Certified correlations of the spin-(2, ½, ½) Heisenberg twisted AB₂ chain

Each cell n ∈ ℤ has spins aₙ, bₙ and cₙ of lengths 2, ½ and ½ (ħ = 1), and

H = Σₙ [−aₙ·bₙ − cₙ·aₙ₊₁ + 0.25 (aₙ·cₙ + bₙ·aₙ₊₁)].

Bound the mean of O = bₙ·cₙ, averaged over n, in every ground state, and then other correlations.

Bounds, including those on probabilities, are rounded outwards (lower ones down, upper ones up). Widths and probabilities come from the printed bounds.

The spectrum of O runs from −0.75 to 0.25. A matrix-product state of bond dimension χ = 48 has energy at most U = −2.5925 per cell. A ground state of H is a trial state for H + tΣₙO, so if that operator's energy is at least L(t), then t⟨O⟩ ≥ L(t) − U.

For t = 2, that operator is the sum of the translates of

K = −a₁·b₁ − c₁·a₂ + 0.25 a₁·c₁ + 0.25 b₁·a₂ + 2 b₁·c₁.

For total spin 0, with a₁ + b₁ of length 3/2 or 5/2, the matrix is [[63/20, 3√6/10], [3√6/10, −17/5]]. The lowest sectors of K begin at −(1 + √721)/8 ≈ −3.4814 for total spin 0, −3.393 for 1 and −3.206 for 2. So ⟨O⟩ ≥ (−3.482 + 2.5925)/2 ≥ −0.445.

For t = −2, take

K = −a₁·b₁ − c₁·a₂ + 0.25 a₁·c₁ + 0.25 b₁·a₂ − 2 b₁·c₁.

For total spin 0, with a₁ + b₁ of length 3/2 or 5/2, the matrix is [[15/4, −√6/2], [−√6/2, −2]]. The lowest sectors of K begin at −2.25 for total spin 0, −2.227 for 1 and −2.184 for 2. So ⟨O⟩ ≤ (−2.25 + 2.5925)/(−2) ≤ −0.171.

Averaged over translations, any state's density matrix on the consecutive sites a₁, b₁, c₁, a₂, b₂, c₂, a₃, b₃ (written a₁…b₃) has equal marginals on its first and last five spins. Minimizing the energy over all such matrices, at round values of t picked with hindsight from the optimization below, gives:

t | L(t) | ⟨O⟩
−1 | −2.369 | ≤ −0.223
−0.5 | −2.481 | ≤ −0.223
−0.2 | −2.5590 | ≤ −0.167
0.5 | −2.775 | ≥ −0.365
1 | −2.956 | ≥ −0.364
2 | −3.377 | ≥ −0.393

With t optimized for each side (in places only coarsely), and shown rounded, the interval closes as follows. Each row rests on separate certificates, which are not printed. Widths are fractions of the operator's spectral range.

best cluster tried of each length, by L(0) | L(0) | best t found (lower, upper) | ⟨O⟩ | width | time
a₁…a₂ | −2.710 | 1.77, −1.48 | −0.445 to −0.171 | 27% | 0.6 s
b₁…c₂ | −2.678 | 1.5, −1.38 | −0.428 to −0.186 | 24% | 0.09 s
a₁…c₂ | −2.678 | 1.5, −1.38 | −0.428 to −0.186 | 24% | 0.3 s
a₁…a₃ | −2.623 | 0.83, −0.79 | −0.368 to −0.219 | 15% | 0.6 s
a₁…b₃ | −2.616 | 0.72, −0.70 | −0.361 to −0.227 | 13% | 3 s

Without any U, a₁…b₃ allows −0.75 to 0.25; with U = −2.49999 (χ = 1), −0.437 to −0.145; with U = −2.542 (χ = 2), −0.410 to −0.175; with U = −2.579 (χ = 4), −0.377 to −0.210; with U = −2.5897 (χ = 8), −0.365 to −0.224.

The same method bounds other means. The last two columns, from the density matrix that gives L(0) and from the trial state, are uncertified.

operator | spectral range | proved on a₁…b₃ | width | at L(0) | trial state
aₙ·bₙ | 2.5 | 0.945 to 1 | 2.2% | 0.989 | 0.988
aₙ·cₙ | 2.5 | −1.372 to −1.145 | 9.1% | −1.271 | −1.235
bₙ·cₙ | 1 | −0.361 to −0.227 | 13% | −0.295 | −0.290
cₙ·bₙ₊₁ | 1 | 0.220 to 0.25 | 3.0% | 0.243 | 0.241
aₙ·aₙ₊₁ | 10 | −4.744 to −4.385 | 3.6% | −4.643 | −4.421
bₙ·bₙ₊₁ | 1 | −0.335 to −0.213 | 12% | −0.277 | −0.268
aₙ·bₙ₊₁ | 2.5 | −1.242 to −0.919 | 13% | −1.094 | −1.029
bₙ·cₙ₊₁ | 1 | 0.204 to 0.25 | 4.6% | 0.250 | 0.236
aₙ·cₙ₊₁ | 2.5 | 0.774 to 1 | 9.0% | 0.988 | 0.908

These averages over n have consequences. The spins aₙ and bₙ add up to 3/2 with mean probability 0.0 to 2.2%. The spins aₙ and cₙ are entangled for at least some n, as −1.145 < −1, the limit for separable states. The spins aₙ and aₙ₊₁ are entangled for at least some n, as −4.385 < −4.